Weighted clusters for the spin-1/2 XXZ model in a field on the triangle-decorated honeycomb lattice, J = (1, 1), Δ = 0.5, h = 0.8

Spins 1/2 sit on the infinite honeycomb lattice with an extra site joined to both ends of every bond. Its 2D cell has five sites (A1, A2, B1 to B3), and A2(−1,0) is A2 shifted by (−1,0) cells. Each cell's nine bonds form two symmetry classes:
class 1, J₁ = 1: A1–A2, A1–A2(−1,0), A1–A2(0,−1) (original bonds, making a connected net)
class 2, J₂ = 1: A1–B1(0,−1), A1–B2, A1–B3(−1,0), A2–B1, A2–B2, A2–B3 (making a connected net)
H = Σ J (SˣᵢSˣⱼ + SʸᵢSʸⱼ + Δ SᶻᵢSᶻⱼ) − h Σ Sᶻᵢ counts each bond once, with Δ = 0.5, h = 0.8 and ħ = 1. Bound the ground-state energy per site, e.

Bounds are rounded outwards (lower ones down, upper ones up), and the levels in the term-by-term sum down. Unless stated otherwise, gaps and percentages come from the printed numbers.

Let t₁, t₂ be the means of ⟨SˣSˣ + SʸSʸ⟩ over each class, z₁, z₂ those of ⟨SᶻSᶻ⟩ over each class and m(A), m(B) those of ⟨Sᶻ⟩ over each letter's sites. Then e = 0.6 t₁ + 1.2 t₂ + 0.3 z₁ + 0.6 z₂ − 0.32 m(A) − 0.48 m(B). Let each bond take the field (2/15)|J| from an A site and 0.4 |J| from a B site. One bond splits by its total Sᶻ, with levels −0.625, 0.375, −1/120, 31/120 in class 1; −0.125 ± √(0.5² + (2/15)²), −17/120, 47/120 in class 2. Term by term, e ≥ −(3/5) × 0.625 − (6/5) × 0.6425 = −1.1460.

Any state bounds e from above. These repeat a unit along the given cell vectors, perhaps with commuting or disjoint gates on top, so that interval arithmetic can evaluate them on the infinite lattice.
optimized unit | repeated by | e ≤
five unentangled spins | (1,0) (0,1) | −0.3901
five spins with 9 commuting gates exp(−iθSᶻSᶻ), one a bond, in local axes | (1,0) (0,1) | −0.4480
one 15-site cluster | (1,1) (1,−2) | −0.4474
one 15-site cluster joined by three 4-site gates | (1,1) (1,−2) | −0.4622

For Anderson's cluster bound, spread one cell's total couplings, 3 for t₁, 6 for t₂, 1.5 for z₁, 3 for z₂, −1.6 for m(A) and −2.4 for m(B), over the matching terms in a cluster, to make an operator W. Averaged over its symmetry copies, ⟨W⟩ = 5e in the ground state, so e ≥ λ/5 for its lowest eigenvalue λ. The weights can be tuned, and other terms added with weights that cancel over equivalent places, since neither changes that average. These are six of 44 clusters tried with tuned weights, each the best trade-off of bound and simplicity in its size range, except V, picked as a weaker contrast:
I, a class-2 bond with three of its five neighbours: A1, B1(0,−1), A2(0,−1), A2, A2(−1,0)
II, A1 with its six neighbours: A1, B2, B1(0,−1), B3(−1,0), A2, A2(−1,0), A2(0,−1)
III, a class-2 bond with its five neighbours and two further sites: A1, B1(0,−1), A2(0,−1), B2, B3(−1,0), A2, A2(−1,0), A1(0,−1), A1(1,−1)
IV, B1 with its two neighbours and eight further sites: B1, A2, A1(0,1), B2, B3, B2(0,1), B3(−1,1), A1, A1(1,0), A2(0,1), A2(−1,1)
V, a class-1 hexagon with six of its 18 neighbours: A1, A2, A1(1,0), A2(1,−1), A1(1,−1), A2(0,−1), B2, B3, B1(0,−1), B3(0,−1), B1(1,−1), B2(1,−1)
VI, B1 with its two neighbours and ten further sites: B1, A1(0,1), A2, B2, B3, A1, A1(1,0), B2(0,1), B3(−1,1), A2(0,1), A2(−1,1), B2(1,0), B3(−1,0)

The table has certified lower bounds on e, with the number of free weights in brackets. The gap is from a row's best bound to the best trial state's energy, relative to that energy's magnitude, 0.4622.
cluster | sites | bonds by class | equal weights | tuned weights | added pair terms | added three-site terms | gap | seconds
I | 5 | 3+2 | −0.7008 | −0.5265 (6) | −0.5241 (8) | −0.5224 (14) | 13% | 0.1
II | 7 | 3+6 | −0.5245 | −0.4940 (3) | none free | −0.4940 (4) | 6.9% | 0.4
III | 9 | 5+6 | −0.5816 | −0.4939 (14) | −0.4909 (28) | −0.4863 (110) | 5.2% | 4
IV | 11 | 5+10 | −0.5260 | −0.4871 (8) | −0.4850 (16) | −0.4807 (62) | 4.0% | 4
V | 12 | 6+12 | −0.5040 | none free | none free | none free | 9.0% | 0.5
VI | 13 | 5+12 | −0.5435 | −0.4870 (22) | −0.4838 (62) | not run | 4.7% | 14
On IV, tuned weights close 61% of the gap from −0.5260, added pair terms 3.3% and added three-site terms 6.7%. The 11 sites of IV beat the 12 of V by 0.0233.

Number the sites of IV from 1 to 11. Each row's terms share its weight evenly.
for | terms | equal weight | mean in a ground state of that W | tuned weight
t₁ | 2–3 | 0.6 | −0.038 | 0.862
t₁ | 2–8, 2–9, 3–10, 3–11 | 2.4 | −0.243 | 2.138
t₂ | 1–2, 1–3 | 1.2 | −0.134 | 1.002
t₂ | 2–4, 2–5, 3–6, 3–7 | 2.4 | −0.157 | 2.863
t₂ | 4–8, 5–9, 6–10, 7–11 | 2.4 | 0.053 | 2.135
z₁ | 2–3 | 0.3 | 0.048 | 0.694
z₁ | 2–8, 2–9, 3–10, 3–11 | 1.2 | −0.159 | 0.806
z₂ | 1–2, 1–3 | 0.6 | −0.127 | 0.813
z₂ | 2–4, 2–5, 3–6, 3–7 | 1.2 | −0.136 | 1.282
z₂ | 4–8, 5–9, 6–10, 7–11 | 1.2 | 0.192 | 0.905
m(A) | 2, 3 | −8/15 | −0.239 | −1.036
m(A) | 8, 9, 10, 11 | −16/15 | 0.417 | −0.564
m(B) | 1 | −0.48 | 0.446 | −0.186
m(B) | 4, 5, 6, 7 | −1.92 | 0.466 | −2.214
Equal weights let t₂ be −0.157 on 2–4 but 0.053 on the equivalent 4–8. Tuning gives these two terms the weights 0.72 and 0.53, and both means become −0.066 in a mixture of the tuned W's lowest states. For total Sᶻ = −1/2, 1/2, 3/2, 5/2, 7/2, W's lowest levels are −2.2403, −2.3865, −2.4352, −2.4351, −2.3986, and no other sector goes below the least of them. With these rounded weights, interval Cholesky factorization proves W ≥ −2.4353, so e ≥ −0.4871.

That optimum still tells apart operators that the lattice makes equivalent. Added terms equalize the sets (a), (b) and (c) in turn, each the best of up to four tried, using five of the eight further free weights.
set | added terms | mean just before its turn | weight
(a) | SˣSˣ + SʸSʸ on 2–10, 2–11, 3–8, 3–9 | 0.141 | −0.35
(a) | SˣSˣ + SʸSʸ on 8–9, 10–11 | 0.166 | 0.35
(b) | SˣSˣ + SʸSʸ on 1–8, 1–9, 1–10, 1–11 | 0.030 | −0.02
(b) | SˣSˣ + SʸSʸ on 2–6, 2–7, 3–4, 3–5 | 0.020 | −0.34
(b) | SˣSˣ + SʸSʸ on 4–9, 5–8, 6–11, 7–10 | 0.043 | 0.36
(c) | Sᶻ₁Sᶻ₈, Sᶻ₁Sᶻ₉, Sᶻ₁Sᶻ₁₀, Sᶻ₁Sᶻ₁₁ | −0.009 | −0.18
(c) | Sᶻ₂Sᶻ₆, Sᶻ₂Sᶻ₇, Sᶻ₃Sᶻ₄, Sᶻ₃Sᶻ₅ | −0.006 | 0.96
(c) | Sᶻ₅Sᶻ₈, Sᶻ₄Sᶻ₉, Sᶻ₇Sᶻ₁₀, Sᶻ₆Sᶻ₁₁ | −0.011 | −0.78
The 14 earlier weights are now 0.35, 2.65, 0.75, 3.03, 2.22, 1.45, 0.05, 1.57, 1.03, 0.4, −1.72, 0.12, −0.25, −2.15. With this rounding, W ≥ −2.4256, so e ≥ −0.4852, a gain of 0.0019. With unrounded weights, the three steps bring 32%, 47% and 21% of the gain. The table's −0.4850 comes from a separate certificate, with all 16 free weights tuned to seven decimals.

The best lower bound is the table's entry for IV with added three-site terms, whose certificate isn't printed. So −0.4807 ≤ e ≤ −0.4622, which is 0.0721 to 0.0906 below the unentangled state's −0.3901. Diagonalizing 15 sites with periods (1,1) (1,−2) gives an uncertified −0.4760.
uncertified mean | optimum of cluster IV | best trial state | difference × coefficient in e
t₁ | −0.2581 | −0.2203 | 0.0227
t₂ | −0.0560 | −0.0727 | −0.0200
z₁ | −0.0966 | −0.0639 | 0.0098
z₂ | −0.0093 | −0.0247 | −0.0092
m(A) | −0.0071 | −0.0363 | 0.0093
m(B) | 0.4714 | 0.4593 | 0.0058
The last column adds up to 0.0184, which differs from cluster IV's gap of 0.0185 owing to rounding.

Retuning cluster IV, without added terms, at other values of h gives these bounds, beside some of its uncertified means:
h | e ≥ | m(A) | m(B)
0.2 | −0.3635 | −0.11 | 0.26
0.4 | −0.3924 | −0.11 | 0.38
0.6 | −0.4354 | −0.06 | 0.44
1 | −0.5437 | 0.02 | 0.47
1.2 | −0.6023 | 0.03 | 0.47
1.6 | −0.7273 | 0.10 | 0.48
Used as a trial state at another h, the original ground state has energy e + (−0.4 m(A) − 0.6 m(B))(h − 0.8), which can't be below that row's bound. Since e ≤ −0.4622, h = 1.6 gives 0.4 m(A) + 0.6 m(B) ≤ (−0.7273 + 0.4622)/(−0.8) ≤ 0.332 and h = 0.4 gives 0.4 m(A) + 0.6 m(B) ≥ (−0.3924 + 0.4622)/0.4 ≥ 0.174.